From density inequalities to an energy bound: Th³⁷⁺

Th³⁷⁺ (iodine-like thorium) has 53 electrons and a fixed nucleus, with H = Σᵢ(−½∇ᵢ² − 90/rᵢ) + W (continuum, nonrelativistic, atomic units), where W sums 1/rᵢⱼ over 1378 pairs. A state with density ρ has kinetic energy T ≥ K∫ρ^(5/3) with K = 2.235 (Lieb–Thirring, with Frank, Hundertmark, Jex and Nam's constant), and ⟨W⟩ ≥ D(ρ) − C∫ρ^(4/3) with C = 1.68 (Lieb–Oxford), where D is the Hartree energy. Use them to bound Th³⁷⁺'s lowest energy E.

Bounds are rounded outwards (lower ones down, upper ones up). Gaps and percentages come from the printed numbers.

The Hartree–Fock determinant [Kr] 4d¹⁰ 4f⁷ ⁸S° gives E ≤ −23616. It has T = 23617 against K∫ρ^(5/3) = 17503, and a repulsion 364 below its Hartree energy against the allowance C∫ρ^(4/3) = 791 (ρ spherically averaged). So Lieb–Thirring gives away 6114, or 26% of T, and Lieb–Oxford 427.

Without W, Lieb–Thirring gives E ≥ −1.471 × 90² × 53^(1/3) ≥ −44757, where the exact shells give −90²(2/2 + 8/8 + 18/18 + 25/32) ≥ −30629. To keep W, use D(ρ) ≥ ∫Vρ − D(σ), which drops D(ρ − σ) ≥ 0. Here σ is a sum of Gaussians of charges q and radii a, with the potential V = Σq erf(r/a)/r. Then E ≥ 53μ − D(σ) + ∫min[Kρ^(5/3) − Cρ^(4/3) − (90/r − V + μ)ρ], minimized over ρ at each point. With (q, a) = (0.75, 0.005), (4.7, 0.024), (14.8, 0.075), (32.4, 0.2) and μ = −73, E ≥ −36067. That is still 5438 below the bare shells.

Instead, apply Lieb–Thirring only to a share ε of T, just to tame the concave term, and keep the rest exact. As f(ρ) = εKρ^(5/3) − Cρ^(4/3) ≥ −C²ρ/(4εK), that costs about εT + 53C²/(4εK) = 23617ε + 16.7/ε, which suggests ε ≈ 0.027. The full bound is best at ε = 0.026, which leaves 53 electrons in h = −0.487∇² − 90/r + V − C²/(0.104K), a shift of about 12.1. Then (q, a) = (1.2, 0.0094), (5, 0.037), (15.3, 0.1), (31.6, 0.28) gives D(σ) ≤ 6499.33 (the unrounded sum of self-energies near 61.1, 270, 934, 1423 and cross terms near 177, 206, 153, 810, 631, 1835) and, per electron, the lower bounds 1s² −3649.05, 2s² −674.78, 2p⁶ −653.21, 3s² −211.84, 3p⁶ −201.62, 3d¹⁰ −182.65, 4s² −92.86, 4p⁶ −88.25, 4d¹⁰ −79.80, 4f⁷ −68.63, so E ≥ −18020.45 − 6499.33 ≥ −24520.

A better line under f is a tangent to its convex envelope g, taken at the local value of σ: f(ρ) ≥ g(σ) + g′(σ)(ρ − σ). For ε = 0.036, g = f above ρ = (C/(2εK))³ = 1138, where the determinant has about 13 electrons. Now h = −0.482∇² − 90/r + V + g′(σ), with (q, a) = (0.14, 0.0048), (1.2, 0.011), (5.1, 0.039), (15.1, 0.1), (31.7, 0.28). The tables give its terms at a few radii (adding V's parts as rounded), and then its filled levels beside the unscreened ones.

r | σ | V | g′(σ)
0.01 | 91200 | 14 + 96 + 144 + 170 + 128 = 552 | 171
0.02 | 20700 | 7 + 59 + 136 + 168 + 128 = 498 | 39.6
0.05 | 5350 | 3 + 24 + 95 + 157 + 126 = 405 | 1.84
0.1 | 1250 | 1 + 12 + 51 + 127 + 123 = 314 | −8.57
0.2 | 205 | 0.7 + 6.0 + 25.5 + 75.1 + 109.0 = 216.3 | −8.77
0.5 | 10.7 | 0.3 + 2.4 + 10.2 + 30.2 + 62.7 = 105.8 | −8.77
1 | under 0.001 | 0.1 + 1.2 + 5.1 + 15.1 + 31.7 = 53.2 | −8.77

subshell | electrons | −90²/(1.928n²) | determinant's orbital energy | level ≥
1s | 2 | −4201 | −3601 | −3550.25
2s | 2 | −1050 | −669 | −662.98
2p | 6 | −1050 | −648 | −644.29
3s | 2 | −467 | −206 | −207.60
3p | 6 | −467 | −196 | −198.35
3d | 10 | −467 | −177 | −180.77
4s | 2 | −263 | −84.9 | −89.35
4p | 6 | −263 | −80.0 | −85.01
4d | 10 | −263 | −71.2 | −76.89
4f | 7 | −263 | −60.3 | −65.87

With D(σ) ≤ 6537.64 (the unrounded sum of self-energies near 1.63, 52.2, 266, 910, 1432 and cross terms near 15.8, 20.5, 23.8, 17.9, 170, 203, 153, 810, 645, 1817) and ∫[σg′(σ) − g(σ)] ≤ 212.07, E ≥ −17623.95 − 6537.64 − 212.07 ≥ −24374. Other shares, with σ refitted, give:

ε | constant shift: E ≥ | tangent: E ≥ | gain
0.009 | −25326 | −25323 | 3
0.02 | −24567 | −24512 | 55
0.07 | −25245 | −24510 | 735
0.1 | −26007 | −24698 | 1309

Evaluating each step in the determinant splits the gap (uncertified):

step | constant, ε = 0.026 | tangent, ε = 0.036
Lieb–Oxford | 427 | 427
Lieb–Thirring on εT | 159 | 220
replacing f by a line | 307 | 102
D(ρ − σ) | 1 | 1
the rest (orbital relaxation, mesh and rounding) | 10 | 8

The pointwise, constant and tangent bounds miss the determinant by 53%, 3.8% and 3.2% of its energy. In the last, Lieb–Oxford causes 56% of the gap. The bound −24374 closes 89% of the bare shells' gap. Onsager's smearing, which needs no share of T, gives the best bound, E ≥ −23961. The pointwise, constant and tangent bounds took 0.4, 0.8 and 6 seconds, but the constant one started from the σ of Onsager's bound, which took 4.